Temple's bound for H₆⁵⁺ as a 3-pointed star

Nuclei 1–3 (charge 1) are at height z = 0, 1.2 from the z axis, at azimuths 0°, 120° and 240°; nuclei 4–6 (charge 1) are at height z = 0, 2.2 from the z axis, at azimuths 60°, 180° and 300°. They are held fixed. An electron in ℝ³, at distances r₁, …, r₆ from them, has H = −½Δ − 1/r₁ − … − 1/r₆ in atomic units. We enclose its ground energy E from a trial function's mean ⟨H⟩ and variance σ².

Bounds are rounded outwards (lower ones down, upper ones up), and gaps come from the printed numbers. Each basis's ⟨H⟩ and Eckart's numerator are rounded up, and ρ and Eckart's denominator down.

The point group D₃h makes the sites within {1–3} and {4–6} equivalent. The distances, which the sums use unrounded, are
site | to 1 | to 2 | to 3 | to 4 | to 5 | to 6 | others' charge/distance, summed | ⟨H⟩ in its 1s orbital
1 | 0 | 2.08 | 2.08 | 1.91 | 3.4 | 1.91 | 2.30 | −2.69
4 | 1.91 | 1.91 | 3.4 | 0 | 3.81 | 3.81 | 1.87 | −2.30

The ground state has no node, so the group leaves it unchanged, and all trial functions below are invariant too. If ρ is at most the next level of that symmetry, then ⟨(H−E)(H−ρ)⟩ ≥ 0, so E ≥ ⟨H⟩ − σ²/(ρ − ⟨H⟩) once ⟨H⟩ < ρ. Birman–Schwinger with N Sturmian shells on each of the 6 sites and a bounded tail certifies these floors under the first three such levels:
N | lowest | second | third | time
2 | −3.81 | −3.49 | −2.64 | 20 ms
4 | −3.12 | −2.15 | −1.55 | 10 ms
6 | −3.08 | −1.95 | −1.45 | 20 ms
8 | −3.08 | −1.92 | −1.44 | 40 ms
12 | −3.07 | −1.91 | −1.43 | 0.2 s
19 | −3.066 | −1.902 | −1.429 | 3.0 s
So take ρ = −1.91.

As a first trial function u, add up
e^(−0.12rᵢ²) + 10e^(−0.6rᵢ²) + 6e^(−4rᵢ²) for i = 1–3;
2e^(−0.6rᵢ²) + 3e^(−4rᵢ²) for i = 4–6.
With T = −½Δ and V = T − H, normalized u has ⟨T⟩ = 0.49, ⟨V⟩ = 3.48, ‖Tu‖² = 0.943, 2⟨Tu,Vu⟩ = 5.047 and ⟨V²⟩ = 13.429. So ⟨H⟩ is in [−2.99, −2.98] and σ² = ‖Hu‖² − ⟨H⟩² ≈ 0.943 − 5.047 + 13.429 − 8.915, from unrounded integrals, is at most 0.411, which gives E ≥ −2.99 − 0.411/1.07 ≥ −3.38.

Now give each site Gaussians with exponents 0.03×2.5ʲ, j = 0–31 for s, 1–10 for p, 1–6 for d and 2–4 for f, and keep their combinations of that symmetry; the interval integrals take 5.9 s. Temple uses the Ritz vector, and Lehmann's bound is Temple's maximized over the basis, which grows in j or in angular momentum, whichever gives the smaller σ². The split is the percentage of σ² within 0.1 of a site, from 0.1 to 1, and beyond 1 (uncertified).
basis | size | ⟨H⟩ | σ² ≤ | split | Temple | Lehmann | its gap/(−E)
s, j≤3 | 8 | −2.973 | 0.587 | 32/52/16 | −3.53 | −3.45 | 16%
s, j≤6 | 14 | −3.024 | 0.363 | 65/22/13 | −3.35 | −3.30 | 9.0%
s, j≤10 | 22 | −3.026 | 0.144 | 37/30/33 | −3.16 | −3.13 | 3.4%
sp, j≤10 | 42 | −3.0638 | 0.0568 | 87/9/4 | −3.114 | −3.110 | 1.5%
sp, j≤15 | 52 | −3.06384 | 0.0132 | 46/36/18 | −3.0753 | −3.0726 | 0.29%
spd, j≤15 | 76 | −3.06473 | 0.00586 | 92/5/3 | −3.0699 | −3.0695 | 0.16%
spd, j≤20 | 86 | −3.064730 | 0.00104 | 58/27/15 | −3.06564 | −3.06545 | 0.023%
spd, j≤25 | 96 | −3.064730 | 0.000591 | 26/48/26 | −3.06525 | −3.06504 | 0.010%
spdf, j≤25 | 108 | −3.0647533 | 0.000138 | 53/29/18 | −3.064873 | −3.064838 | 0.0028%
spdf, j≤31 | 120 | −3.0647533 | 8.63×10⁻⁵ | 26/46/28 | −3.064829 | −3.064795 | 0.0014%
In the last row Temple's bound is 8.63×10⁻⁵/1.15 ≈ 7.5×10⁻⁵ under ⟨H⟩, and beats the Sturmian floor −3.066.

Raising the top exponent from 27940 to 2.7×10⁶ divides σ² by 5.6 and lifts Temple's bound by 0.0043, while the unrounded ⟨H⟩ moves by 8×10⁻⁹. A missing cusp costs variance in proportion to (charge × ψ)² at the site. The best ψ has |ψ| = 0.38 at {1–3} and |ψ| = 0.15 at {4–6}, which, counting every site, predicts shares of 87% and 13%; within 0.1 of the sites, the row spd, j≤15 has 86% and 14%.

Leaving out some of the 120 functions moves the two unrounded bounds as follows:
left out | ⟨H⟩ rises by | Lehmann falls by
j>10 | 6.5×10⁻⁶ | 0.042
exponents up to 0.075 | 3.0×10⁻⁷ | 6.8×10⁻⁷
p | 0.00086 | 0.0046
d | 0.00077 | 0.0027
f | 2.3×10⁻⁵ | 0.00019
those on {1–3} | 0.046 | 0.097
those on {4–6} | 0.0079 | 0.0070

The second level's floor from N = 2, −3.49, is under E itself and can't serve as ρ. With ρ = −2.15 from N = 4, Temple's last gap would be 9.4×10⁻⁵ in place of 7.5×10⁻⁵. Ignoring symmetry, ρ couldn't exceed the first excited level, about −2.516 (uncertified), which would widen the gap at least 2.1-fold. Lehmann's method with two levels under ρ = −1.43 gives E ≥ −3.064782. Its floor for the second level of this symmetry, with the second Ritz value, puts that level in [−1.900297, −1.900220], which is [1.16445, 1.16457] above E. By Eckart's inequality, at most (⟨H⟩ − E)/(ρ − E) ≤ 2.9×10⁻⁵/1.15 ≤ 2.6×10⁻⁵ of the last Ritz vector's squared norm lies outside the true state. Altogether −3.064782 ≤ E ≤ −3.0647533.